From DQ towards DQG, one inequality at a time: dioxygen difluoride (FOOF) with O1–F1 at 2.5 Å, (4e, 4o)

The model geometry is C2, with these bond lengths in Å: O1–F1, O2–F2 1.47; O1–O2 1.24. Angle: F1–O1–O2 109°. Dihedral: F1–O1–O2–F2 −87°. From there O1–F1 is set to 2.5 Å, the pieces moving rigidly. H is the Coulomb Hamiltonian of 4 electrons in the 4 natural orbitals of a singlet CASSCF/def2-SVP solution, with 15 inner orbitals kept full. This finite model is defined by its integrals in double precision, and its lower bounds say nothing about the continuum.

Orbitals (main atomic weights):
1: σ(O1–O2); O2 2p 49%, O1 2p 47%
2: σ(O1–F1); F1 2p 51%, O1 2p 42%
3: σ*(O1–F1); F1 2p 49%, O1 2p 44%
4: σ*(O1–O2); O1 2p 40%, O2 2p 33%

The determinant Φ with occupations |2200⟩ lies at −347.7042 hartree. E is H's lowest singlet eigenvalue, in millihartree (mEh) from there, and −E will be called the correlation energy. Starting from the DQ lower bound, how much does each short violated inequality of type G buy?

Energy bounds are rounded outwards (lower ones down, upper ones up). The gaps and percentages that follow come from the printed numbers.

⟨H⟩ is linear in the one- and two-electron density matrices (the moments), so its minimum under conditions that every state obeys is a lower bound, here certified in interval arithmetic. The minimizing moments are called the optimum. With annihilators a, occupations n = a†a and their total N, ⟨B†B⟩ ≥ 0 for any linear combination B of monomials aa (D), a†a† (Q) or a†a (G). The moments are spin-invariant, and obey the sum rules ⟨X(N − 4)⟩ = ⟨XS_z⟩ = 0 for X = 1 or a†a.

Full CI (20 singlet functions) gives a state Ψ with the leading weights |2200⟩ 0.583, |2020⟩ 0.402, |0202⟩ 0.0081, |0022⟩ 0.0056, |1111⟩ 0.00079 and occupations 1.972, 1.184, 0.816, 0.028. With such a weight, Φ may lie well above the Hartree–Fock determinant, which would make relative gaps look smaller. Ψ proves E ≤ −290.174 and is numerically exact, so a lower bound's gap to that is its own slack. DQ gives E ≥ −357.5, a gap of 23% of the correlation energy, and DQG gives E ≥ −291.106 (0.32%, in 0.07 s). Each step below finds a few monomials that expose a violation in the last optimum, imposes the condition on all their combinations (a small block of its matrix), and minimizes again. Progress is given as a share of the way from DQ to DQG. Moments are uncertified, and those of the DQ optimum include the occupations 1.916, 1.183, 0.817, 0.084.

Step 1. The optimum violates G on orbitals 1 [σ(O1–O2)], 2 [σ(O1–F1)], 3 [σ*(O1–F1)] and 4 [σ*(O1–O2)]. Take B₁ = a†₃↑a₂↑, B₂ = a†₂↓a₃↓ and B₃ = a†₁↑a₄↑.
rounded mean of | Ψ | DQ
B₁†B₁ = n₂↑(1−n₃↑) = n₂↑ − n₂↑n₃↑ | 0.592 | 0.592
B₂†B₂ = (1−n₂↓)n₃↓ = n₃↓ − n₂↓n₃↓ | 0.408 | 0.408
B₃†B₃ = (1−n₁↑)n₄↑ = n₄↑ − n₁↑n₄↑ | 0.014 | 0.042
B₁†B₂ = a†₂↑a₃↑a†₂↓a₃↓ = a†₂↑a†₂↓a₃↓a₃↑ | −0.491 | −0.498
B₁†B₃ = a†₂↑a₃↑a†₁↑a₄↑ = −a†₁↑a†₂↑a₄↑a₃↑ | −0.004 | 0.120
B₂†B₃ = a†₃↓a₂↓a†₁↑a₄↑ = −a†₁↑a†₃↓a₄↑a₂↓ | 0.003 | 0.073
For B = B₁ + B₂ − B₃, the last column gives ⟨B†B⟩ = 0.592 + 0.408 + 0.042 − 2×0.498 − 2×0.120 − 2×0.073 = −0.340, against 0.034 in Ψ. Then E ≥ −316.9, up by 40.6, and 61% of the way.

Step 2. The optimum violates G on orbitals 1 [σ(O1–O2)], 2 [σ(O1–F1)], 3 [σ*(O1–F1)] and 4 [σ*(O1–O2)]. Take B₁ = a†₃↓a₂↓, B₂ = a†₂↑a₃↑ and B₃ = a†₁↑a₄↑.
rounded mean of | Ψ | after step 1
B₁†B₁ = n₂↓(1−n₃↓) = n₂↓ − n₂↓n₃↓ | 0.592 | 0.572
B₂†B₂ = (1−n₂↑)n₃↑ = n₃↑ − n₂↑n₃↑ | 0.408 | 0.428
B₃†B₃ = (1−n₁↑)n₄↑ = n₄↑ − n₁↑n₄↑ | 0.014 | 0.030
B₁†B₂ = a†₂↓a₃↓a†₂↑a₃↑ = a†₂↑a†₂↓a₃↓a₃↑ | −0.491 | −0.487
B₁†B₃ = a†₂↓a₃↓a†₁↑a₄↑ = −a†₁↑a†₂↓a₄↑a₃↓ | 0.009 | 0.048
B₂†B₃ = a†₃↑a₂↑a†₁↑a₄↑ = −a†₁↑a†₃↑a₄↑a₂↑ | −0.008 | 0.111
For B = B₁ + B₂ − B₃, the last column gives ⟨B†B⟩ = 0.572 + 0.428 + 0.030 − 2×0.487 − 2×0.048 − 2×0.111 = −0.262, against 0.030 in Ψ. Then E ≥ −303.7, up by 13.2, and 81% of the way.

Step 3. The optimum violates G on orbitals 1 [σ(O1–O2)], 2 [σ(O1–F1)] and 4 [σ*(O1–O2)]. Take B₁ = a†₁↑a₄↓ and B₂ = a†₂↑a₂↓.
rounded mean of | Ψ | after step 2
B₁†B₁ = (1−n₁↑)n₄↓ = n₄↓ − n₁↑n₄↓ | 0.014 | 0.023
B₂†B₂ = (1−n₂↑)n₂↓ = n₂↓ − n₂↑n₂↓ | 0.000 | −0.002
B₁†B₂ = a†₄↓a₁↑a†₂↑a₂↓ = −a†₂↑a†₄↓a₂↓a₁↑ | 0.000 | 0.029
The last column's −0.002 for B₂ is already impossible, and the cross term makes it worse. For B = B₁ − B₂, ⟨B†B⟩ = 0.023 − 0.002 − 2×0.029 = −0.037, against 0.014 in Ψ. Then E ≥ −302.6, up by 1.1, and 83% of the way.

Step 4. The optimum violates G on orbital 4 [σ*(O1–O2)]. For B = a†₄↑a₄↓, B†B = (1−n₄↑)n₄↓ = n₄↓ − n₄↑n₄↓ has the mean 0.0004 in Ψ, but −0.0017 in that optimum. Then E ≥ −302.4, up by 0.2, and 83% of the way.

Step 5. The optimum violates G on orbitals 1 [σ(O1–O2)], 3 [σ*(O1–F1)] and 4 [σ*(O1–O2)]. Take B₁ = a†₄↑a₁↓, B₂ = a†₁↑a₄↓ and B₃ = a†₃↑a₃↓.
rounded mean of | Ψ | after step 4
B₁†B₁ = n₁↓(1−n₄↑) = n₁↓ − n₁↓n₄↑ | 0.986 | 0.976
B₂†B₂ = (1−n₁↑)n₄↓ = n₄↓ − n₁↑n₄↓ | 0.014 | 0.024
B₃†B₃ = (1−n₃↑)n₃↓ = n₃↓ − n₃↑n₃↓ | 0.000 | 0.001
B₁†B₂ = a†₁↓a₄↑a†₁↑a₄↓ = −a†₁↑a†₁↓a₄↓a₄↑ | 0.116 | 0.154
B₁†B₃ = a†₁↓a₄↑a†₃↑a₃↓ = −a†₁↓a†₃↑a₄↑a₃↓ | 0.000 | −0.009
B₂†B₃ = a†₄↓a₁↑a†₃↑a₃↓ = −a†₃↑a†₄↓a₃↓a₁↑ | 0.000 | −0.009
For B = B₁ − 5B₂ − 5B₃, the last column gives ⟨B†B⟩ = 0.976 + 25×0.024 + 25×0.001 − 10×0.154 + 10×0.009 − 50×0.009 = −0.299, against 0.176 in Ψ. Then E ≥ −301.9, up by 0.5, and 84% of the way.

Step 6. The optimum violates G on orbitals 1 [σ(O1–O2)], 2 [σ(O1–F1)], 3 [σ*(O1–F1)] and 4 [σ*(O1–O2)]. Take B₁ = a†₄↓a₁↓, B₂ = a†₃↓a₂↓ and B₃ = a†₁↑a₄↑.
rounded mean of | Ψ | after step 5
B₁†B₁ = n₁↓(1−n₄↓) = n₁↓ − n₁↓n₄↓ | 0.986 | 0.976
B₂†B₂ = n₂↓(1−n₃↓) = n₂↓ − n₂↓n₃↓ | 0.592 | 0.613
B₃†B₃ = (1−n₁↑)n₄↑ = n₄↑ − n₁↑n₄↑ | 0.014 | 0.024
B₁†B₂ = a†₁↓a₄↓a†₃↓a₂↓ = −a†₁↓a†₃↓a₄↓a₂↓ | −0.008 | −0.028
B₁†B₃ = a†₁↓a₄↓a†₁↑a₄↑ = a†₁↑a†₁↓a₄↓a₄↑ | −0.116 | −0.152
B₂†B₃ = a†₂↓a₃↓a†₁↑a₄↑ = −a†₁↑a†₂↓a₄↑a₃↓ | 0.009 | 0.058
For B = B₁ − B₂ + 8B₃, the last column gives ⟨B†B⟩ = 0.976 + 0.613 + 64×0.024 + 2×0.028 − 16×0.152 − 16×0.058 = −0.179, against 0.490 in Ψ. Then E ≥ −300.3, up by 1.6, and 86% of the way.

Step 7. The optimum violates G on orbitals 1 [σ(O1–O2)], 2 [σ(O1–F1)] and 3 [σ*(O1–F1)]. Take B₁ = a†₁↑a₃↑, B₂ = a†₁↓a₃↓ and B₃ = a†₁↑a₂↑.
rounded mean of | Ψ | after step 6
B₁†B₁ = (1−n₁↑)n₃↑ = n₃↑ − n₁↑n₃↑ | 0.0059 | 0.0125
B₂†B₂ = (1−n₁↓)n₃↓ = n₃↓ − n₁↓n₃↓ | 0.0059 | 0.0125
B₃†B₃ = (1−n₁↑)n₂↑ = n₂↑ − n₁↑n₂↑ | 0.0085 | 0.0116
B₁†B₂ = a†₃↑a₁↑a†₁↓a₃↓ = −a†₁↓a†₃↑a₃↓a₁↑ | 0.0001 | 0.0010
B₁†B₃ = (1 − n₁↑)a†₃↑a₂↑ | 0.0000 | 0.0106
B₂†B₃ = a†₃↓a₁↓a†₁↑a₂↑ = −a†₁↑a†₃↓a₂↑a₁↓ | 0.0000 | 0.0098
For B = B₁ + B₂ − 2B₃, the last column gives ⟨B†B⟩ = 0.0125 + 0.0125 + 4×0.0116 + 2×0.0010 − 4×0.0106 − 4×0.0098 = −0.0082, against 0.0460 in Ψ. Then E ≥ −300.2, up by 0.1, and 86% of the way.

Step 8. The optimum violates G on orbitals 1 [σ(O1–O2)], 3 [σ*(O1–F1)] and 4 [σ*(O1–O2)]. Take B₁ = a†₄↓a₁↓, B₂ = n₃↑ and B₃ = a†₁↑a₄↑.
rounded mean of | Ψ | after step 7
B₁†B₁ = n₁↓(1−n₄↓) = n₁↓ − n₁↓n₄↓ | 0.9856 | 0.9760
B₂†B₂ = n₃↑ | 0.4080 | 0.4015
B₃†B₃ = (1−n₁↑)n₄↑ = n₄↑ − n₁↑n₄↑ | 0.0139 | 0.0240
B₁†B₂ = n₃↑a†₁↓a₄↓ | −0.0013 | −0.0386
B₁†B₃ = a†₁↓a₄↓a†₁↑a₄↑ = a†₁↑a†₁↓a₄↓a₄↑ | −0.1164 | −0.1458
B₂†B₃ = n₃↑a†₁↑a₄↑ | −0.0013 | −0.0435
For B = B₁ + B₂ + 6B₃, the last column gives ⟨B†B⟩ = 0.9760 + 0.4015 + 36×0.0240 − 2×0.0386 − 12×0.1458 − 12×0.0435 = −0.1073, against 0.4790 in Ψ. Then E ≥ −299.9, up by 0.3, and 87% of the way.

Step 9. The optimum violates G on orbitals 1 [σ(O1–O2)], 2 [σ(O1–F1)] and 3 [σ*(O1–F1)]. Take B₁ = a†₁↑a₃↑, B₂ = a†₁↑a₂↑ and B₃ = a†₁↓a₂↓.
rounded mean of | Ψ | after step 8
B₁†B₁ = (1−n₁↑)n₃↑ = n₃↑ − n₁↑n₃↑ | 0.0059 | 0.0128
B₂†B₂ = (1−n₁↑)n₂↑ = n₂↑ − n₁↑n₂↑ | 0.0085 | 0.0111
B₃†B₃ = (1−n₁↓)n₂↓ = n₂↓ − n₁↓n₂↓ | 0.0085 | 0.0111
B₁†B₂ = (1 − n₁↑)a†₃↑a₂↑ | 0.0000 | 0.0094
B₁†B₃ = a†₃↑a₁↑a†₁↓a₂↓ = −a†₁↓a†₃↑a₂↓a₁↑ | 0.0000 | 0.0091
B₂†B₃ = a†₂↑a₁↑a†₁↓a₂↓ = −a†₁↓a†₂↑a₂↓a₁↑ | 0.0004 | −0.0004
For B = B₁ − B₂ − B₃, the last column gives ⟨B†B⟩ = 0.0128 + 0.0111 + 0.0111 − 2×0.0094 − 2×0.0091 − 2×0.0004 = −0.0028, against 0.0237 in Ψ. Then E ≥ −299.9, with no visible gain.

Step 10. The optimum violates G on orbitals 1 [σ(O1–O2)], 2 [σ(O1–F1)] and 4 [σ*(O1–O2)]. Take B₁ = a†₄↑a₁↓, B₂ = a†₁↑a₄↓ and B₃ = a†₂↑a₂↓.
rounded mean of | Ψ | after step 9
B₁†B₁ = n₁↓(1−n₄↑) = n₁↓ − n₁↓n₄↑ | 0.9857 | 0.9761
B₂†B₂ = (1−n₁↑)n₄↓ = n₄↓ − n₁↑n₄↓ | 0.0140 | 0.0238
B₃†B₃ = (1−n₂↑)n₂↓ = n₂↓ − n₂↑n₂↓ | 0.0004 | 0.0051
B₁†B₂ = a†₁↓a₄↑a†₁↑a₄↓ = −a†₁↑a†₁↓a₄↓a₄↑ | 0.1164 | 0.1448
B₁†B₃ = a†₁↓a₄↑a†₂↑a₂↓ = −a†₁↓a†₂↑a₄↑a₂↓ | 0.0000 | 0.0049
B₂†B₃ = a†₄↓a₁↑a†₂↑a₂↓ = −a†₂↑a†₄↓a₂↓a₁↑ | 0.0000 | 0.0049
For B = B₁ − 7B₂ + 5B₃, the last column gives ⟨B†B⟩ = 0.9761 + 49×0.0238 + 25×0.0051 − 14×0.1448 + 10×0.0049 − 70×0.0049 = −0.0514, against 0.0521 in Ψ. Then E ≥ −299.9, with no visible gain.

Some later steps, taken in the same way:
step | type | the block's lowest eigenvalue | E ≥ | of the way | gap over −E
11 | G | −0.00037 | −299.9 | 87% | 3.4%

At step 10, withdrawing the block of step 1, 2, 3, 4, 5, 6, 7, 8, 9 or 10 would cost 18.1, 13.1, under 0.1, under 0.1, under 0.1, 1.3, 0.1, 0.2, under 0.1 or under 0.1 mEh. After step 11 the search finds nothing more to add. After step 11, the whole matrix still has an eigenvalue of −0.046 in G.